Three protons and five neutrons in the 0d5/2 shell with an attraction in J = 3 pairs alone: bounds on the lowest I = 2, T = 1 level

Three protons and five neutrons occupy one j = 5/2 orbit, a finite basis of 12 states. In MeV,
H = −n₃,
where n_J counts the pairs of angular momentum J = 0, …, 5 (isospin 1 for even J, 0 for odd). The lowest level thus has as many J = 3 pairs as its quantum numbers permit. Bound E, the lowest of the two levels with total spin I = 2 and isospin T = 1.

After allowing for any numerical error, bounds are rounded outwards (lower ones down, upper ones up). Gaps and percentages come from the printed numbers.

⟨H⟩ depends only on the mean n_J ≥ 0, so minimizing it under any conditions that every state obeys bounds E from below. There are 8·7/2 = 28 pairs, so E ≥ 28·(−1) = −28. Written as a sum over pairs, T² fixes Y = n₀ + n₂ + n₄ at T(T + 1)/2 + 3·8·6/8 = 19. Likewise I² fixes X = 2 n₁ + 6 n₂ + 12 n₃ + 20 n₄ + 30 n₅ at I(I + 1) + 8·6·j(j + 1) = 6 + 420 = 426. These sum rules give −9.000, at n₂ = 31/7, n₃ = 9 and n₄ = 102/7.

The square of the rank-k multipole operator (k = 2, …, 5) can't be negative. Recoupled into pairs, it is G_k = 8 + 2 Σ R_k(J) n_J ≥ 0, with R_k(J) = −6(−1)^J{5/2 5/2 J; 5/2 5/2 k} (a 6j symbol). The isovector one (k ≥ 1) is G′_k = 24 + 2 (Σ_(J even) − 3 Σ_(J odd)) R_k(J) n_J ≥ 0. The four holes form pairs too. In a channel of w = 2J + 1 (singlet) or 3(2J + 1) (triplet) states, reordering the operators counts h_J = n_J + w(1 − 2·8/12) ≥ 0 of them, so n₀ ≥ 1, n₁ ≥ 1, n₂ ≥ 5, n₃ ≥ 7/3, n₄ ≥ 9 and n₅ ≥ 11/3. The SO(5) quasi-spin Casimir gives n₀ = [(8 − v)(10 − v)/4 + t(t + 1) − 2]/6 at seniority v and reduced isospin t. State counting allows (v, t) = (2, 1) and (4, 1), with n₀ = 2 and 1, so n₀ ≤ 2.

Of these 16 inequalities the minimum violates seven. Each step imposes the violated one that raises the bound most. Only the closest runners-up are named.
1. Imposing n₅ ≥ 11/3 gives E ≥ −5.334, at n₂ = 64/7, n₃ = 16/3, n₄ = 69/7 and n₅ = 11/3. In its place, G₂ (which was −13) would give −6.842, G′₃ (which was −5.8) would give −7.455 and n₁ ≥ 1 would give −8.000.
2. Imposing n₁ ≥ 1 gives E ≥ −4.334, at n₁ = 1, n₂ = 59/7, n₃ = 13/3, n₄ = 74/7 and n₅ = 11/3. In its place, n₀ ≥ 1 would give no gain, G₂ (which was −1.8) would give no gain and G′₄ (which was −3.4) would give no gain.
3. Imposing n₀ ≥ 1 gains nothing, but moves the minimum to n₀ = 1, n₁ = 1, n₂ = 7, n₃ = 13/3, n₄ = 11 and n₅ = 11/3.
Now all 16 hold. The linear program's multipliers give a certificate, in which no term after the first is negative in this sector. Using Σ n_J = 28,
H = −13/3 + h₅ + h₁ + (Y − 19) ≥ −13/3.
Leaving out one group at a time, the linear program falls to −5.570 without the hole pairs, and can spare seniority, the G′_k, the even-rank G_k or the odd-rank G_k.

Trial states in this sector bound E from above. One of greatest G₂, with n_J ≈ 1.75, 1.54, 6.89, 2.75, 10.36, 4.71, gives E ≤ −2.749. The best I = 2, T = 1 vector in 13 determinants (7 ms), with n_J ≈ 1.54, 1.12, 6.26, 4.12, 11.20, 3.76, gives E ≤ −4.120. The best vector's excess of 0.214 MeV over −4.334 comes from the certificate's terms (multiplier times value in the unrounded state), led by 1·0.118 for h₁ (55%) and 1·0.0951 for h₅ (44%). The other 1% is rounding.

For O of the form a†a†a† (T1) or a†a†a (T2), the three-body terms of O†O + OO† ≥ 0 cancel, which leaves 25 matrix conditions on the n_J, of size ≤ 6. Step 3 violates four, above all T2 at rank 3/2 and isospin 1/2. With all 25, a minimum (uncertified) has n_J ≈ 1.57, 1.00, 6.19, 4.33, 11.24, 3.67.
conditions | E ≥ | gap | time
sum rules | −9.000 | 436% | <1 ms
linear program | −4.334 | 19% | 1 ms
+ T1 | −4.334 | 19% | 10 ms
+ T2 | −4.334 | 19% | 30 ms
Gaps to the upper bound are shares of the 1.120 MeV of binding below −3.000, the mean energy of all T = 1 states. So −4.334 ≤ E ≤ −4.120 MeV.

Nearby spins have these numbers of levels, two lower bounds and upper bound.
I | levels | linear program | + T1, T2 | E ≤
1 | 2 | −4.34 | −4.34 | −3.96
2 | 2 | −4.34 | −4.34 | −4.12
3 | 3 | −4.34 | −4.23 | −3.76
4 | 2 | −4.34 | −3.99 | −3.42
5 | 2 | −4.09 | −3.69 | −3.43
6 | 1 | −3.58 | −3.26 | −2.99
7 | 1 | −3.12 | −2.78 | −2.61
The lowest T = 1 level lies at or below −4.12. Run on all 7 possible spins, the linear program leaves I ≤ 4 for it, the least bound among the rest being −4.09 at I = 5. Adding T1 and T2 leaves I = 1, 2 or 3, the least bound among the rest being −3.99 at I = 4.